Ising model on the lattice of A15 chains: how to share the energy among clusters

The infinite lattice of A15 chains has sites (0,2,−1), (2,−1,0), (2,1,0), (0,2,1), (−1,0,2), (1,0,2), repeated with periods (4,0,0), (0,4,0) and (0,0,4), with metric R² = x² + y² + z². Each site has a spin σ = ±1, and H = Σ J σᵢσⱼ, counting each pair once, with couplings labelled by symmetry class.

class | R² | example | pairs per site
1 | 4 | (2,−1,0) to (2,1,0) | 1
2 | 6 | (2,1,0) to (0,2,1) | 4
3 | 14 | (−2,1,0) to (1,0,2) | 8

Bound the ground-state energy per site, E₀, for (J₁, J₂, J₃) = (3, −1, 3), (5, 3, −1) and (5, 2, 3).

With spatial averages C = ⟨σᵢσⱼ⟩, the energy per site is E = J₁C₁ + 4J₂C₂ + 8J₃C₃. If a cluster's energy ε averages to E over its symmetry images, then E₀ ≥ min ε. Equal shares divide each coefficient by the number of such terms in the cluster. Optimized shares, from a linear program, move weight between terms that are congruent under the lattice's symmetries. Consistent marginals also allow differences of congruent products that are not in H, which average to zero too. Every bound is checked exactly on all states. The clusters need not be nested, and a site's letter also stands for its value.

sites | cluster | terms in C₁, C₂, C₃ | states up to symmetry
4 | a (2,−1,0), b (2,1,0), c (−1,0,2), d (1,0,2) | 2, 2, 2 | 12
6 | a (0,2,−1), b (2,−1,0), c (2,1,0), d (0,2,1), e (−1,0,2), f (1,0,2) | 3, 6, 6 | 24
9 | a (1,0,−2), b (3,0,−2), c (0,2,−1), d (4,2,−1), e (2,1,0), f (0,2,1), g (4,2,1), k (1,0,2), l (3,0,2) | 4, 12, 8 | 86
12 | a (−1,0,−2), b (1,0,−2), c (0,−2,−1), d (0,2,−1), e (−2,−1,0), f (2,−1,0), g (−2,1,0), k (2,1,0), l (0,−2,1), m (0,2,1), o (−1,0,2), p (1,0,2) | 6, 24, 24 | 220
13 | a (1,0,−2), b (3,0,−2), c (0,2,−1), d (4,2,−1), e (2,−3,0), f (2,−1,0), g (2,1,0), k (2,3,0), l (2,5,0), m (0,2,1), o (4,2,1), p (1,0,2), r (3,0,2) | 8, 20, 24 | 1256

The 6-site cluster can be checked by hand. The table below lists its states up to symmetry and a flip of all spins, with their sums of the terms in C₁, C₂, C₃, and their energies.
For (3, −1, 3), equal shares for (C₁, C₂, C₃) are (1, −2/3, 4), which gives ε₁ ≥ −15. Adding −(7/3)(af + bd + ce) + (7/3)(ab + ae + be), which averages to 0, gives ε₁′ ≥ −31/3.
For (5, 3, −1), equal shares are (5/3, 2, −4/3), which gives ε₂ ≥ −25/3.
For (5, 2, 3), equal shares are (5/3, 4/3, 4), which gives ε₃ ≥ −43/3. Adding −(1/3)(cd + cf + df) + (1/3)(ac + bf + de) − (7/3)(af + bd + ce) + (7/3)(ab + ae + be), which averages to 0, gives ε₃′ ≥ −9.

abcdef | sums of its terms | 3ε₁ | 3ε₁′ | 3ε₂ | 3ε₃ | 3ε₃′
++++++ | 3, 6, 6 | 69 | 69 | 27 | 111 | 111
+++++− | 1, 0, 4 | 51 | 65 | −11 | 53 | 69
++++−+ | 1, 4, 0 | −5 | −19 | 29 | 21 | 5
++++−− | 3, −2, −2 | −11 | −11 | 11 | −17 | −17
+++−+− | −1, −2, 2 | 25 | 53 | −25 | 11 | 39
+++−−+ | −1, 2, −2 | −31 | −31 | 15 | −21 | −17
+++−−− | 1, 0, −4 | −45 | −31 | 21 | −43 | −27
++−+−+ | −1, −2, 2 | 25 | −3 | −25 | 11 | −17
++−+−− | 1, −4, 0 | 11 | −3 | −19 | −11 | −27
++−−+− | −3, 0, 0 | −9 | 33 | −15 | −15 | 21
++−−−+ | −3, 0, 0 | −9 | −23 | −15 | −15 | −27
++−−−− | −1, 2, −2 | −31 | −31 | 15 | −21 | −25

For (3, −1, 3), take σ = −1 only at (3,0,−2), (0,2,−1), (2,1,0), (2,3,0), (0,2,1), (3,0,2), with periods (4,0,0), (0,4,4), (0,4,−4) (12-site cell). Its moments (C₁, C₂, C₃) are (−1/3, 1/3, −1/3), so E₀ ≤ −31/3. The table gives a lowest state of each cluster under equal shares, and its lower bounds. Gaps, in brackets, are relative to the ordering energy (a uniformly random configuration’s energy minus this one’s), 31/3. Consistent marginals gain nothing over optimized shares on these clusters. An entry “same” repeats the bound to its left.

sites | lowest state | equal | optimized
4 | ++−+ | −28 (171%) | −17 (65%)
6 | +++−−− | −15 (45%) | −31/3
9 | +−+−+−+−+ | −85/3 (174%) | −24 (132%)
12 | ++++++−−−−−− | −31/3 | same
13 | ++−−−++−+−−++ | −481/20 (133%) | −73/5 (41%)

So E₀ = −31/3. On 4 sites equal shares pick ++−+, which, averaged over the cluster's symmetries, gives ⟨ab⟩ = 1 but ⟨cd⟩ = −1, although these are congruent.

For (5, 3, −1), take σ = −1 only where 2x + y + z ≡ 0, 1, 3 mod 8 (12-site cell). Its moments are (−1/3, −1/3, 1/3), so E₀ ≤ −25/3. Gaps, in brackets, are relative to the ordering energy, 25/3. Consistent marginals gain nothing over optimized shares on these clusters.

sites | lowest state | equal | optimized
4 | +++− | −20 (140%) | −10 (20%)
6 | +++−+− | −25/3 | same
9 | +−−+++−−+ | −17 (104%) | −41/3 (64%)
12 | ++−−++−−++−− | −25/3 | same
13 | +−−++−+−++−−+ | −151/15 (21%) | −25/3

So E₀ = −25/3.

For (5, 2, 3), take σ = −1 only where y ≡ 0, 3 mod 4 (6-site cell). Its moments are (1/3, −1/3, −1/3), so E₀ ≤ −9. Gaps, in brackets, are relative to the ordering energy, 9. Consistent marginals gain nothing over optimized shares on these clusters.

sites | lowest state | equal | optimized
4 | ++−− | −27 (200%) | same
6 | +++−−− | −43/3 (59%) | −9
9 | +−+−+−+−+ | −79/3 (193%) | −24 (167%)
12 | ++++−−−−−−++ | −9 | same
13 | ++−−−++−+−−++ | −423/20 (135%) | −12 (33%)

So E₀ = −9. On 6 sites equal shares pick +++−−−, which gives ⟨ab⟩ = −1/3 but ⟨af⟩ = −1.

The linear programs for the two largest clusters took 0.07 s on 12 sites and 0.4 s on 13 sites.